Weighted clusters for the spin-1/2 XY model on the diamond-decorated diamond lattice, J = (1, 1), Δ = 0

Spins 1/2 sit on the infinite diamond lattice with every bond replaced by a bonded pair of sites, each joined to both its ends. Its 3D cell has ten sites (A1, A2, B1 to B8), and B1(0,−1,0) is B1 shifted by (0,−1,0) cells. Each cell's 20 bonds form two symmetry classes:
class 1, J₁ = 1: A1–B1, A1–B2, A1–B3, A1–B4, A1–B5, A1–B6, A1–B7, A1–B8, A2–B1(0,−1,0), A2–B2, A2–B3(−1,0,0), A2–B4, A2–B5(0,−1,0), A2–B6(−1,0,0), A2–B7(0,0,1), A2–B8(0,0,1) (making a connected net)
class 2, J₂ = 1: B1–B5, B2–B4, B3–B6, B7–B8 (making dimers)
H = Σ J (SˣᵢSˣⱼ + SʸᵢSʸⱼ + Δ SᶻᵢSᶻⱼ) counts each bond once, with Δ = 0 and ħ = 1. Bound the ground-state energy per site, e.

Bounds are rounded outwards (lower ones down, upper ones up), and a tiny safety margin can shift even round values. Gaps and percentages come from the printed numbers.

Let t₁, t₂ be the means of ⟨SˣSˣ + SʸSʸ⟩ over each class and z₁, z₂ those of ⟨SᶻSᶻ⟩ over each class. Then e = 1.6 t₁ + 0.4 t₂. One bond splits by its total Sᶻ, with levels −0.5, 0.5, 0. Term by term, e ≥ −2 × 0.5 = −1.0000.

Any state bounds e from above. These repeat a unit along the given cell vectors, perhaps with commuting or disjoint gates on top, so that interval arithmetic can evaluate them on the infinite lattice.
optimized unit | repeated by | e ≤
ten unentangled spins | (1,0,0) (0,1,0) (0,0,1) | −0.3 + 10⁻⁶
ten spins with 20 commuting gates exp(−iθSᶻSᶻ), one a bond, in local axes | (1,0,0) (0,1,0) (0,0,1) | −0.3328
two 10-site clusters | (1,0,0) (1,−1,1) (0,1,1) | −0.3261
one 10-site cluster joined by two 4-site gates | (1,0,0) (0,1,0) (0,0,1) | −0.3339

For Anderson's cluster bound, spread one cell's total couplings, 16 for t₁, 4 for t₂, 0 for z₁ and 0 for z₂, over the matching terms in a cluster, to make an operator W. Averaged over its symmetry copies, ⟨W⟩ = 10e in the ground state, so e ≥ λ/10 for its lowest eigenvalue λ. The weights can be tuned, and other terms added with weights that cancel over equivalent places, since neither changes that average. These are six of 23 clusters tried with tuned weights, each the best trade-off of bound and simplicity in its size range, except IV, picked as a weaker contrast:
I, a triangle: A1, B1, B5
II, A1 with six of its eight neighbours: A1, B2, B6, B8, B3, B4, B7
III, A1 with its eight neighbours: A1, B1, B2, B3, B4, B5, B6, B7, B8
IV, B1 with its three neighbours and six further sites: B1, B5, A1, A2(0,1,0), B2, B6, B8, B2(0,1,0), B6(−1,1,0), B8(0,1,1)
V, a triangle with six of its seven neighbours and three further sites: A1, B1, B5, B2, B3, B4, B6, B7, B8, A2, A2(1,0,0), A2(0,0,−1)
VI, A1 with its eight neighbours and four further sites: A1, B1, B2, B3, B4, B5, B6, B7, B8, A2, A2(1,0,0), A2(0,1,0), A2(0,0,−1)

The table has certified lower bounds on e, with the number of free weights in brackets. The gap is from a row's best bound to the best trial state's energy, relative to that energy's magnitude, 0.3339.
cluster | sites | bonds by class | equal weights | tuned weights | added pair terms | added four-site terms | gap | seconds
I | 3 | 2+1 | −0.4745 | none free | none free | not run | 42% | <0.1
II | 7 | 6+3 | −0.3623 | none free | none free | none free | 8.5% | 0.1
III | 9 | 8+4 | −0.3498 | none free | none free | none free | 4.8% | 0.4
IV | 10 | 10+1 | −0.5201 | −0.3653 (4) | −0.3614 (6) | −0.3600 (15) | 7.8% | 2
V | 12 | 14+4 | −0.3993 | −0.3478 (6) | −0.3473 (12) | not run | 4.0% | 3
VI | 13 | 16+4 | −0.3852 | −0.3465 (2) | none free | not run | 3.8% | 1
On VI, tuned weights close 75% of the gap from −0.3852 and added pair terms none. The 9 sites of III beat the 10 of IV by 0.0102.

Number the sites of V from 1 to 12. Each row's terms share its weight evenly.
for | terms | equal weight | mean in a ground state of that W | tuned weight
t₁ | 1–2, 1–3 | 16/7 | 0.000 | 2.9
t₁ | 1–4, 1–5, 1–6, 1–7, 1–8, 1–9 | 48/7 | −0.260 | 11.8
t₁ | 4–10, 5–11, 6–10, 7–11, 8–12, 9–12 | 48/7 | −0.341 | 1.3
t₂ | 2–3 | 1 | −0.500 | 0.2
t₂ | 4–6, 5–7, 8–9 | 3 | 0.209 | 3.8
z₁ | 1–2, 1–3 | 0 | 0.000 | 0.7
z₁ | 1–4, 1–5, 1–6, 1–7, 1–8, 1–9 | 0 | −0.045 | −0.1
z₁ | 4–10, 5–11, 6–10, 7–11, 8–12, 9–12 | 0 | −0.132 | −0.6
z₂ | 2–3 | 0 | −0.250 | −0.6
z₂ | 4–6, 5–7, 8–9 | 0 | 0.041 | 0.6
Equal weights let t₁ be −0.341 on 4–10 but 0.000 on the equivalent 1–2. Tuning gives these two terms the weights 0.22 and 1.5, and both means become −0.270 in a mixture of the tuned W's lowest states. For total Sᶻ = 0, 1, 2, 3, 4, W's lowest levels are −3.4776, −3.4517, −3.3697, −3.2158, −2.9518, and no other sector goes below the least of them. With these rounded weights, interval Cholesky factorization proves W ≥ −3.4776, so e ≥ −0.3478.

That optimum still tells apart operators that the lattice makes equivalent. Added terms equalize the set below, the best of up to four tried, using one of the six further free weights.
added terms | mean beforehand | weight
Sᶻ₂Sᶻ₁₀, Sᶻ₃Sᶻ₁₀, Sᶻ₂Sᶻ₁₁, Sᶻ₃Sᶻ₁₁, Sᶻ₂Sᶻ₁₂, Sᶻ₃Sᶻ₁₂ | −0.023 | −0.45
Sᶻ₅Sᶻ₁₀, Sᶻ₇Sᶻ₁₀, Sᶻ₈Sᶻ₁₀, Sᶻ₉Sᶻ₁₀, Sᶻ₄Sᶻ₁₁, Sᶻ₆Sᶻ₁₁, Sᶻ₈Sᶻ₁₁, Sᶻ₉Sᶻ₁₁, Sᶻ₄Sᶻ₁₂, Sᶻ₅Sᶻ₁₂, Sᶻ₆Sᶻ₁₂, Sᶻ₇Sᶻ₁₂ | −0.019 | 0.45
The ten earlier weights are now 0.98, 13.95, 1.07, −0.06, 4.06, 2.23, −1.98, −0.25, −0.31, 0.31. With this rounding, W ≥ −3.4755, so e ≥ −0.3476, a gain of 0.0002. The table's −0.3473 comes from a separate certificate, with all twelve free weights tuned to seven decimals.

The best lower bound is the table's entry for VI with tuned weights, whose certificate isn't printed. So −0.3465 ≤ e ≤ −0.3339, which is 0.0339 to 0.0465 below the unentangled state's −0.3. Diagonalizing 10 sites with periods (1,0,0) (0,1,0) (0,0,1) gives an uncertified −0.3497, which the lower bound rules out for the infinite lattice.
uncertified mean | optimum of cluster VI | best trial state | difference × coefficient in e
t₁ | −0.2683 | −0.2581 | 0.0163
t₂ | 0.2072 | 0.1975 | −0.0039
z₁ | −0.0322 | −0.0305 | 0.0000
z₂ | 0.0428 | 0.0517 | 0.0000
The last column adds up to 0.0124, which differs from cluster VI's gap of 0.0126 owing to rounding.

Retuning cluster V, without added terms, at other values of Δ gives these bounds, beside its uncertified means:
Δ | e ≥ | t₁ | t₂ | z₁ | z₂
−0.6 | −0.3340 | −0.26 | 0.17 | −0.03 | 0.08
−0.4 | −0.3370 | −0.26 | 0.18 | −0.03 | 0.07
−0.2 | −0.3416 | −0.27 | 0.20 | −0.03 | 0.05
0.2 | −0.3554 | −0.27 | 0.22 | −0.03 | 0.03
0.4 | −0.3644 | −0.27 | 0.23 | −0.03 | 0.02
0.8 | −0.3864 | −0.27 | 0.26 | −0.04 | −0.01
Used as a trial state at another Δ, the original ground state has energy e + (1.6 z₁ + 0.4 z₂)(Δ), which can't be below that row's bound. Since e ≤ −0.3339, Δ = 0.8 gives 1.6 z₁ + 0.4 z₂ ≥ (−0.3864 + 0.3339)/0.8 ≥ −0.066 and Δ = −0.6 gives 1.6 z₁ + 0.4 z₂ ≤ (−0.3340 + 0.3339)/(−0.6) ≤ 0.001.